Diamagnetism and the Landau bound combined

(a) A particle in the plane has H = Π² + V, where Π = p − A and ħ = 2m = 1. The field curl A is B = 8r² − 1/2, and V = r. Enclose its lowest energy E₀ over all angular momenta.
(b) As in (a), with V = 2r.

Bounds are rounded outwards (lower ones down, upper ones up). Gaps and percentages come from the rounded numbers as printed.

(a) As [Π₁, Π₂] = iB, Π² − B is a square. By the diamagnetic inequality also Π² ≥ div W − W² for any radial field W, with div W = W′ + W/r. Mixing them in shares θ and 1 − θ gives H ≥ U = V + θB + (1 − θ)(div W − W²).

θ = 1 has U = 8r² + r − 1/2, and so E₀ ≥ −1/2 = −0.5.

θ = 0 with W = 1 has
  U = r + (1/r − 1) = r − 1 + 1/r
  r(U − 1) = r² − 2r + 1 = (r − 1)² ≥ 0
so E₀ ≥ 1.

θ = 1/2 with W = 8r/3 + 1/6 has
  U = r + (1/2)(8r² − 1/2) + (1/2)(−64r²/9 − 8r/9 + 191/36 + 1/(6r)) = 4r²/9 + 5r/9 + 173/72 + 1/(12r)
  r(U − 17/6) = 4r³/9 + 5r²/9 − 31r/72 + 1/12 = (r − 1/3)²(4r/9 + 3/4) + 11r²/108 + 13r/648 ≥ 0
so E₀ ≥ 17/6 > 2.83.

Upper bound. Take A azimuthal, of size 2r³ − r/4. Radial states see the potential 4r⁶ − r⁴ + r²/16 + r. The state ψ = e^(−a²r²/2) has ⟨rⁿ⁺²⟩/⟨rⁿ⟩ = (n + 2)/(2a²) and ⟨r⟩ = √π/(2a), and kinetic energy a². So ⟨H⟩ = a² + 24/a⁶ − 2/a⁴ + 1/(16a²) + √π/(2a), which has a minimum near a = 1.69, and a = 5/3 gives E₀ ≤ 25/9 + 17496/15625 − 162/625 + 9/400 + 3√π/10 < 4.20.

So 2.83 ≤ E₀ ≤ 4.20, a gap of 40% of ⟨Π²⟩ (3.45). Numerically (uncertified) E₀ ≈ 4.012. On the same scale the lower bounds −0.50, 1.00 and 2.83 miss it by 131%, 87% and 34%, and the upper by 5.4%.

(b) θ = 1 has U = 8r² + 2r − 1/2, and so E₀ ≥ −1/2 = −0.5.

θ = 0 with W = 1 has
  U = 2r + (1/r − 1) = 2r − 1 + 1/r
  r(U − 9/5) = 2r² − 14r/5 + 1 = 2(r − 7/10)² + 1/50 ≥ 0
so E₀ ≥ 9/5 = 1.8.

θ = 1/3 with W = 2r + 1/3 has
  U = 2r + (1/3)(8r² − 1/2) + (2/3)(−4r² − 4r/3 + 35/9 + 1/(3r)) = 10r/9 + 131/54 + 2/(9r)
  r(U − 553/162) = 10r²/9 − 80r/81 + 2/9 = (10/9)(r − 4/9)² + 2/729 ≥ 0
so E₀ ≥ 553/162 > 3.41.

Upper bound. Take A azimuthal, of size 2r³ − r/4. Radial states see the potential 4r⁶ − r⁴ + r²/16 + 2r. The state ψ = e^(−a²r²/2) has ⟨rⁿ⁺²⟩/⟨rⁿ⟩ = (n + 2)/(2a²) and ⟨r⟩ = √π/(2a), and kinetic energy a². So ⟨H⟩ = a² + 24/a⁶ − 2/a⁴ + 1/(16a²) + √π/a, which has a minimum near a = 1.71, and a = 5/3 gives E₀ ≤ 25/9 + 17496/15625 − 162/625 + 9/400 + 3√π/5 < 4.73.

So 3.41 ≤ E₀ ≤ 4.73, a gap of 38% of ⟨Π²⟩ (3.47). Numerically (uncertified) E₀ ≈ 4.564. On the same scale the lower bounds −0.50, 1.80 and 3.41 miss it by 146%, 80% and 33%, and the upper by 4.8%.